Order of two Bloch levels at K in a hexagonal lattice with space group P6̄m2

A particle in the infinite continuum has H = −∇² + V, with

V = 0.2 C₁ + 0.1 C₂ + 0.1 C₃
C₁ = cos z
C₂ = sin x − sin y − sin(x − y)
C₃ = [sin x − sin y − sin(x − y)] cos z

The coordinates are the phases bᵢ·r of the cell's reciprocal basis, so ∇² = ∂x² + ∂x∂y + ∂y² + 0.5∂z², with energies in units of ħ²b₁²/2m. Reciprocal vectors G = (h, j, l) have integer entries, and |G|² = h² + hj + j² + 0.5l².

At Bloch vectors ±k, with k = (1/3, 1/3, 0), sector A is odd under (x, y, z) → (−x + y, y, z) and (−y, −x, −z). Sector B is even under (−x + y, y, z) and (−y, −x, z), and odd under (x, y, −z). Bound their lowest levels, E_A and E_B, and Δ = E_B − E_A.

Bounds are rounded outwards (lower ones down, upper ones up). Percentages, and bounds on Δ for this V, come from the printed numbers.

Term by term V ≥ −(0.2×1 + 0.1×3 + 0.1×3) = −0.8, and subdividing the cell proves V ≥ v = −0.32.

Sector A has symmetrized waves of kinetic energy 1/3, 5/6, 4/3, …, of which six are needed.

function | kinetic energy t | mean square
f₁ = sin(2x/3 − y/3) − sin(x/3 − 2y/3) − sin(x/3 + y/3) | 1/3 | 3/2
f₂ = [sin(2x/3 − y/3) − sin(x/3 − 2y/3) − sin(x/3 + y/3)] cos z | 5/6 | 3/4
f₃ = cos(5x/3 − 4y/3) − cos(5x/3 − y/3) − cos(4x/3 − 5y/3) + cos(4x/3 + y/3) + cos(x/3 − 5y/3) − cos(x/3 + 4y/3) | 7/3 | 3
f₄ = [sin(2x/3 − y/3) − sin(x/3 − 2y/3) − sin(x/3 + y/3)] cos 2z | 7/3 | 3/4
f₅ = [cos(5x/3 − 4y/3) − cos(5x/3 − y/3) − cos(4x/3 − 5y/3) + cos(4x/3 + y/3) + cos(x/3 − 5y/3) − cos(x/3 + 4y/3)] cos z | 17/6 | 3/2
f₆ = [cos(5x/3 − 4y/3) − cos(5x/3 − y/3) − cos(4x/3 − 5y/3) + cos(4x/3 + y/3) + cos(x/3 − 5y/3) − cos(x/3 + 4y/3)] cos 2z | 13/3 | 3/2

C₁f₁ = f₂
C₂f₁ = (1/2) f₃
C₃f₁ = (1/2) f₅
Vf₁ = 0.2 f₂ + 0.05 f₃ + 0.05 f₅
C₁f₂ = (1/2) f₁ + (1/2) f₄
C₂f₂ = (1/2) f₅
C₃f₂ = (1/4) f₃ + (1/4) f₆
Vf₂ = 0.1 f₁ + 0.025 f₃ + 0.1 f₄ + 0.05 f₅ + 0.025 f₆

So f₁ has energy θ = 1/3, and squared couplings (after normalization) w₂ = 0.2²/2 = 0.02, w₃ = 0.05²×2 = 0.005 and w₅ = 0.05² = 0.0025. Orthogonal to f₁ and f₂, H ≥ t + v ≥ 4/3 − 0.32 = 76/75. So E = 0.2934 is a lower bound if the Schur complement of H − E on f₁ and f₂ is nonnegative. Each other function lowers that by at most the product of its couplings over t + v − E, which leaves 3/2 × [[a, b], [b, c]], with
a = 599/15000 − 0.005/(25799/15000) − 0.0025/(33299/15000) ≥ 0.0359
c = 8099/30000 − 0.00625/(25799/15000) − 0.0025/(33299/15000) − 0.000625/(55799/15000) ≥ 0.26503
|b| = |0.1 − 0.0025/(25799/15000) − 0.0025/(33299/15000)| ≤ 0.09743
As a > 0 and ac ≥ b², E_A ≥ 0.2934. From above, f₁ + u f₂ has energy (1/3 + 0.2 u + (5/12) u²)/(1 + 0.5 u²), and u = −0.37 gives E_A ≤ 0.2962.

Sector B starts at t = 5/6, 11/6, 7/3, …, of which six are needed.

function | t | mean square
g₁ = [cos(2x/3 − y/3) + cos(x/3 − 2y/3) + cos(x/3 + y/3)] sin z | 5/6 | 3/4
g₂ = [cos(2x/3 − y/3) + cos(x/3 − 2y/3) + cos(x/3 + y/3)] sin 2z | 7/3 | 3/4
g₃ = [sin(5x/3 − 4y/3) − sin(5x/3 − y/3) + sin(4x/3 − 5y/3) − sin(4x/3 + y/3) − sin(x/3 − 5y/3) + sin(x/3 + 4y/3)] sin z | 17/6 | 3/2
g₄ = [sin(5x/3 − 4y/3) − sin(5x/3 − y/3) + sin(4x/3 − 5y/3) − sin(4x/3 + y/3) − sin(x/3 − 5y/3) + sin(x/3 + 4y/3)] sin 2z | 13/3 | 3/2
g₅ = [cos(2x/3 − y/3) + cos(x/3 − 2y/3) + cos(x/3 + y/3)] sin 3z | 29/6 | 3/4
g₆ = [sin(5x/3 − 4y/3) − sin(5x/3 − y/3) + sin(4x/3 − 5y/3) − sin(4x/3 + y/3) − sin(x/3 − 5y/3) + sin(x/3 + 4y/3)] sin 3z | 41/6 | 3/2

C₁g₁ = (1/2) g₂
C₂g₁ = −(1/2) g₃
C₃g₁ = −(1/4) g₄
Vg₁ = 0.1 g₂ − 0.05 g₃ − 0.025 g₄
C₁g₂ = (1/2) g₁ + (1/2) g₅
C₂g₂ = −(1/2) g₄
C₃g₂ = −(1/4) g₃ − (1/4) g₆
Vg₂ = 0.1 g₁ − 0.025 g₃ − 0.05 g₄ + 0.1 g₅ − 0.025 g₆

Here θ = 5/6, and w₂ = 0.1² = 0.01, w₃ = 0.05²×2 = 0.005 and w₄ = 0.025²×2 = 0.00125. Keeping g₁ and g₂, with E = 0.8236 below 11/6 − 0.32:
a = 73/7500 − 0.005/(12673/7500) − 0.00125/(23923/7500) ≥ 0.00638
c = 11323/7500 − 0.00125/(12673/7500) − 0.005/(23923/7500) − 0.01/(27673/7500) − 0.00125/(42673/7500) ≥ 1.50449
|b| = |0.1 − 0.0025/(12673/7500) − 0.0025/(23923/7500)| ≤ 0.09774
As a > 0 and ac ≥ b², E_B ≥ 0.8236. From above, g₁ + u g₂ has energy (5/6 + 0.2 u + (7/3) u²)/(1 + u²), and u = −0.066 gives E_B ≤ 0.8267.

So far 0.5274 ≤ Δ ≤ 0.5333, which already puts A lower. Now let P project on a sector's n functions of least kinetic energy, listed above or not. Ritz's upper bound ignores the rest. Schur's lower bound keeps the couplings to them, but lowers V to −0.32 among them. Aronszajn's lowers W = V + 0.32 ≥ 0 to WP(PWP)⁻¹PW, and also bounds the second level, which Temple's inequality needs.

sector | n | Ritz (upper) | Schur | Aronszajn | Temple | (upper − best lower)/splitting | time
A | 1 | 0.334 | 0.252 | 0.266 | 0.242 | 13% | 5 ms
A | 3 | 0.2962 | 0.2934 | 0.2935 | 0.2876 | 0.51% | 5 ms
A | 7 | 0.29427 | 0.29390 | 0.29391 | 0.29281 | 0.068% | 5 ms
A | 17 | 0.2939467 | 0.2939436 | 0.2939436 | 0.2939188 | 0.00058% | 6 ms
B | 1 | 0.834 | 0.821 | 0.822 | 0.809 | 2.3% | 6 ms
B | 3 | 0.8267 | 0.8236 | 0.8236 | 0.8209 | 0.58% | 5 ms
B | 8 | 0.824157 | 0.824138 | 0.824138 | 0.824080 | 0.0036% | 5 ms
B | 19 | 0.82414053 | 0.82413985 | 0.82413985 | 0.82413608 | 0.00013% | 6 ms

Hence 0.53019315 ≤ Δ ≤ 0.53019693, and A is lower. Among all the levels at this k (uncertified), E_A is band 2 and E_B is band 6.

First-order perturbation theory gives Δ = 0.5. Second order gives 1/3 − 0.02/0.5 − 0.005/2 − 0.0025/2.5 ≈ 0.28983 for A, which is provably too low, by about 0.78% of |Δ|. For B it gives 5/6 − 0.01/1.5 − 0.005/2 − 0.00125/3.5 ≈ 0.82381, which is provably too low, by about 0.062% of |Δ|.

By Hellmann–Feynman, ⟨C⟩ is a level's slope in that term's amplitude. Every term has mean 0 in f₁ and g₁. The means in the converged states are uncertified, and the last column is proved.

term | mean in state A | in state B | Δ without the term
C₁ | −0.35 | −0.06 | [0.500, 0.501]
C₂ | −0.03 | −0.05 | [0.531, 0.532]
C₃ | −0.004 | −0.004 | [0.530, 0.531]